A pentagon in the magnetic field B = 1.2

The vertices are (0, 0), (7, 1), (8, 3), (7, 4) and (2, 4). Bound the lowest eigenvalue λ₁ of the continuum (−i∇ − A)², with curl A = B and hard walls.

Bounds, including that on |A|, are rounded outwards (lower ones down, upper ones up). Percentages come from the printed bounds.

The flux is 1.2×22/2π = 4.20 quanta. Take A = B(0.1x − 0.8y + 1.5, 0.2x − 0.1y − 0.5).

corner | A/B | squared
(0, 0) | (1.5, −0.5) | 2.5
(7, 1) | (1.4, 0.8) | 2.6
(8, 3) | (−0.1, 0.8) | 0.65
(7, 4) | (−1, 0.5) | 1.25
(2, 4) | (−1.5, −0.5) | 2.5

So |A| ≤ 1.62B, and by the triangle inequality no √λₙ moves faster than 1.62 per unit of B. If the bound so carried for level n exceeds Ritz value n − 1, Lehmann–Goerisch restores tight lower bounds below n. Each step thus spends at least one level. At B = 0, where Lehmann–Goerisch starts the chain from Liu's bound on a higher level, 1.1171 ≤ λ₁ ≤ 1.1172. Each row carries one bound to the next field, checks it against the Ritz value below it, and encloses λ₁ there.

at the old B | new B | carried bound | Ritz | λ₁
λ₃₀ ≥ 20.25 | 0.01 | (√20.25 − 0.0162)² ≥ 20.10 | λ₂₉ ≤ 19.84 | 1.117 to 1.118
λ₂₆ ≥ 18.49 | 0.02 | (√18.49 − 0.0162)² ≥ 18.35 | λ₂₅ ≤ 17.44 | 1.117 to 1.118
λ₂₅ ≥ 17.19 | 0.03 | (√17.19 − 0.0162)² ≥ 17.05 | λ₂₄ ≤ 16.75 | 1.117 to 1.118
λ₂₂ ≥ 15.74 | 0.04 | (√15.74 − 0.0162)² ≥ 15.61 | λ₂₁ ≤ 15.24 | 1.117 to 1.118
λ₂₁ ≥ 15.04 | 0.05 | (√15.04 − 0.0162)² ≥ 14.91 | λ₂₀ ≤ 14.41 | 1.117 to 1.118
λ₂₀ ≥ 14.24 | 0.07 | (√14.24 − 0.0324)² ≥ 13.99 | λ₁₉ ≤ 13.62 | 1.118 to 1.119
λ₁₈ ≥ 13.30 | 0.08 | (√13.30 − 0.0162)² ≥ 13.18 | λ₁₇ ≤ 12.82 | 1.118 to 1.119
λ₁₇ ≥ 12.70 | 0.13 | (√12.70 − 0.081)² ≥ 12.12 | λ₁₆ ≤ 11.91 | 1.121 to 1.122
λ₁₆ ≥ 11.81 | 0.19 | (√11.81 − 0.0972)² ≥ 11.15 | λ₁₅ ≤ 10.96 | 1.127 to 1.128
λ₁₄ ≥ 10.62 | 0.26 | (√10.62 − 0.1134)² ≥ 9.893 | λ₁₃ ≤ 9.791 | 1.136 to 1.137
λ₁₃ ≥ 9.711 | 0.31 | (√9.711 − 0.081)² ≥ 9.212 | λ₁₂ ≤ 9.066 | 1.144 to 1.145
λ₁₂ ≥ 9.034 | 0.35 | (√9.034 − 0.0648)² ≥ 8.648 | λ₁₁ ≤ 8.510 | 1.151 to 1.152
λ₁₁ ≥ 8.477 | 0.39 | (√8.477 − 0.0648)² ≥ 8.103 | λ₁₀ ≤ 8.007 | 1.159 to 1.160
λ₁₀ ≥ 7.980 | 0.45 | (√7.980 − 0.0972)² ≥ 7.440 | λ₉ ≤ 7.347 | 1.174 to 1.175
λ₉ ≥ 7.324 | 0.55 | (√7.324 − 0.162)² ≥ 6.473 | λ₈ ≤ 6.436 | 1.201 to 1.202
λ₈ ≥ 6.377 | 0.63 | (√6.377 − 0.1296)² ≥ 5.739 | λ₇ ≤ 5.653 | 1.227 to 1.228
λ₇ ≥ 5.644 | 0.71 | (√5.644 − 0.1296)² ≥ 5.045 | λ₆ ≤ 4.971 | 1.257 to 1.258
λ₆ ≥ 4.957 | 0.79 | (√4.957 − 0.1296)² ≥ 4.396 | λ₅ ≤ 4.347 | 1.289 to 1.290
λ₅ ≥ 4.342 | 0.87 | (√4.342 − 0.1296)² ≥ 3.818 | λ₄ ≤ 3.779 | 1.325 to 1.326
λ₄ ≥ 3.767 | 1.05 | (√3.767 − 0.2916)² ≥ 2.720 | λ₃ ≤ 2.689 | 1.416 to 1.417
λ₃ ≥ 2.682 | 1.19 | (√2.682 − 0.2268)² ≥ 1.990 | λ₂ ≤ 1.950 | 1.496 to 1.497
λ₂ ≥ 1.948 | 1.2 | (√1.948 − 0.0162)² ≥ 1.903 | λ₁ ≤ 1.503 | 1.50283 to 1.50288

After 22 steps with 491 quintic functions (4.9 s), 1.50283 ≤ λ₁ ≤ 1.50288, a width of 0.013% of the magnetic shift, which is about 1.50288 − 1.1171 = 0.38578. The Landau bound λ₁ ≥ B reaches 80% of λ₁, and the diamagnetic bound, which is the field-free 1.1171, reaches 74%. Uncertified, the field-free state has the position covariance C ≈ [1.29, 0.116; 0.116, 0.388], so its shift B² det C/tr C ≈ 0.418 in the best linear gauge is 1.08 times the true one.